Bounds on the spin states of ions of spin 1 and 3/2 joined by a ligand at 100°

The cluster has seven orbitals and nine electrons, with model parameters in eV:
- ion A: orbitals d₁ and d₂ at ε = −11; U = 8, J = 1
- ligand L: orbitals x and y at ε = −6; U = 4, J = 1.2
- ion B: orbitals d₁, d₂ and d₃ at ε = −17; U = 8, J = 1
Each atom has Σ εᵢnᵢ + U Σ nᵢ↑nᵢ↓, plus Kanamori's (U − 5J/2)nᵢnⱼ − 2J Sᵢ·Sⱼ + J(c†ᵢ↑c†ᵢ↓cⱼ↓cⱼ↑ + h.c.) for each pair of its orbitals. The hopping −t Σσ (c†ᵢσ cⱼσ + h.c.) has t = 0.77 for A(d₁)–L(x); t = −0.77 for B(d₁)–L(x); t = 0.64 for A(d₁)–L(y) and B(d₁)–L(y); t = 0.1 for A(d₁)–B(d₁).

E(S) is this finite model's lowest energy with total spin S, measured from −65 eV, the rounded minimum without hopping. Which spin is lowest, and how much of the Hilbert space does a proof need?

Bounds are rounded outwards (lower ones down, upper ones up, after a tiny safety margin that can shift even round values). Differences and percentages come from the printed numbers.

Write n(s) for an atom with n electrons and spin s. The atomic multiplets used below are
- A: 1(1/2) at −11; 2(1) at −17; 2(0) at −15; 3(1/2) at −14
- L: 2(1) at −11.6; 2(0) at −9.2 and −6.8; 3(1/2) at −12; 4(0) at −12
- B: 2(1) at −29; 3(3/2) at −36; 3(1/2) at −33; 4(1) at −33; 4(0) at −31

Sort the states of spin S into classes by the multiplet on each atom. If a state's parts have lengths xₖ, then ⟨H⟩ ≥ Σ fₖxₖ² − 2Σ τₖₗxₖxₗ, where fₖ is class k's atomic energy and τₖₗ, for l < k, is the norm of the hopping between two classes. So this comparison matrix's lowest eigenvalue bounds E(S) from below. H also conserves the parity of the electron count in each of {A(d₁), L(x), L(y), B(d₁)}, A(d₂), B(d₂) and B(d₃), so each parity sector can have its own matrix, and E(S) is at least the least of their bounds. Numerically a lowest state lies in (even, odd, odd, odd) for S = 1/2, 3/2 and 5/2. There the matrix has 19 classes for S = 1/2, 14 classes for S = 3/2 and four classes for S = 5/2, of which the table lists the main ones.

class | A L B | f | τ to earlier rows, S = 1/2 | τ to earlier rows, S = 3/2 | τ to earlier rows, S = 5/2 | x² at the bound, S = 1/2 | true weight
1 | 2(1) 4(0) 3(3/2) | 0 | – | – | – | 0.764 | 0.843
2 | 2(0) 4(0) 3(3/2) | 2 | no such state | – | no such state | – | –
3 | 2(1) 3(1/2) 4(1) | 3 | 1.00 to 1 | 1.00 to 1 | 1.00 to 1 | 0.114 | 0.076
4 | 2(1) 4(0) 3(1/2) | 3 | 1.00 to 3 | 1.00 to 3 | no such state | 0.013 | <10⁻⁵
5 | 3(1/2) 3(1/2) 3(3/2) | 3 | 1.00 to 1, 0.0577 to 3 | 1.00 to 1, 1.00 to 2, 0.100 to 3 | 1.00 to 1, 0.100 to 3 | 0.085 | 0.076
6 | 2(0) 3(1/2) 4(1) | 5 | 0.0817 to 5 | 1.00 to 2, 0.0817 to 5 | no such state | 0.001 | 0.00007
7 | 2(0) 4(0) 3(1/2) | 5 | 1.00 to 6 | no such state | no such state | 0.0004 | <10⁻⁵
8 | 2(1) 3(1/2) 4(0) | 5 | 1.00 to 4 | 1.00 to 4 | no such state | 0.0006 | <10⁻⁵
9 | 3(1/2) 3(1/2) 3(1/2) | 6 | 0.100 to 3, 1.00 to 4, 0.0577 to 6, 1.00 to 7, 0.100 to 8 | 0.0817 to 3, 1.00 to 4, 0.0577 to 6, 0.100 to 8 | no such state | 0.003 | 0.00006
10 | 3(1/2) 2(1) 4(1) | 6.4 | 1.00 to 3, 0.578 to 5, 0.867 to 6, 1.00 to 9 | 1.00 to 3, 1.00 to 5, 0.867 to 6, 0.818 to 9 | 1.00 to 3, 1.00 to 5 | 0.007 | 0.002
11 | 3(1/2) 2(0) 4(1) | 8.8 | 0.867 to 3, 0.818 to 5, 0.501 to 6, 0.578 to 9 | 0.867 to 3, 0.818 to 5, 0.501 to 6, 0.578 to 9 | no such state | 0.004 | 0.002
12 | 1(1/2) 4(0) 4(1) | 9 | 0.115 to 1, 1.23 to 3, 0.0408 to 4, 0.708 to 6, 0.0707 to 7 | 0.0913 to 1, 0.0707 to 2, 1.23 to 3, 0.0817 to 4, 0.708 to 6 | no such state | 0.003 | 0.0004
13 | 3(1/2) 4(0) 2(1) | 10 | 0.115 to 1, 0.0408 to 4, 1.16 to 5, 0.0707 to 7, 0.818 to 9 | 0.0913 to 1, 0.0707 to 2, 0.0817 to 4, 1.16 to 5, 0.818 to 9 | no such state | 0.002 | 0.0003
14 | 3(1/2) 2(0) 4(1) | 11.2 | 0.867 to 3, 0.818 to 5, 0.501 to 6, 0.578 to 9 | 0.867 to 3, 0.818 to 5, 0.501 to 6, 0.578 to 9 | no such state | 0.003 | 0.00008
the rest | … | … | … | … | … | 0.0003 | <0.0001

With their entries unrounded, the whole matrices' lowest eigenvalues are at least −0.7341, −0.8083 and −0.6200. Next, keep all states below a cut in f. Alone they give an upper bound. Keeping their coupling to the rest, whose own block is replaced by floors from its comparison matrix, gives a lower bound. For S = 1/2 the cuts keep 1, 1, 57, 213 and 330 of 490 states. The last row is a verified diagonalization, and the others took 1.7 s in all.

method | E(1/2) | E(3/2) | E(5/2)
classes by charge alone | ≥ −1.2810 | ≥ −1.2804 | ≥ −0.6343
classes by multiplet | ≥ −0.8250 | ≥ −0.9435 | ≥ −0.6343
classes by multiplet and parity | ≥ −0.7341 | ≥ −0.8083 | ≥ −0.6200
cut at 1 eV | [−0.735, 0.001] | [−0.809, 0.001] | [−0.620, 0.001]
cut at 3 eV | [−0.735, 0.001] | [−0.809, 0.001] | [−0.620, 0.001]
cut at 6 eV | [−0.6078, −0.5637] | [−0.6056, −0.5625] | [−0.6010, −0.5606]
cut at 10 eV | [−0.6047, −0.6009] | [−0.6033, −0.6009] | [−0.6010, −0.6009]
cut at 16 eV | [−0.6047, −0.6046] | [−0.6033, −0.6032] | [−0.6010, −0.6009]
all states | [−0.60466, −0.60465] | [−0.60328, −0.60327] | [−0.60099, −0.60098]

For S = 1/2 the multiplet bound in the sector shown misses the last row's upper end by 0.12945 eV, or 21% of |E(1/2)|, which measures the gain from hopping. Making the true state's couplings between classes all negative changes nothing, so the slack comes from its parts not attaining the norms and floors. The ground state is a doublet, and the quartet is 1.37 to 1.39 meV higher. Given its upper bound, the rows down to the cut at 10 eV already exclude the other spins shown. Comparing the bounds by multiplet and parity with each other would wrongly favour S = 3/2. Successive intervals from S = 1/2 are in the ratio 1 : 1.66, where a Heisenberg coupling gives 1 : 5/3 and pure double exchange gives equal ones.

With every hopping scaled, the bound by multiplet and parity and a numerical eigenvector give these brackets.

factor | E(1/2) | E(3/2) | E(5/2) | width/|E(1/2)|
0.25 | [−0.04257, −0.04167] | [−0.0430, −0.0415] | [−0.04181, −0.04139] | 2.2%
0.5 | [−0.174, −0.163] | [−0.180, −0.162] | [−0.1650, −0.1619] | 6.7%
1.5 | [−1.748, −1.235] | [−1.945, −1.233] | [−1.276, −1.229] | 42%
2 | [−3.176, −1.986] | [−3.413, −1.982] | [−2.054, −1.975] | 60%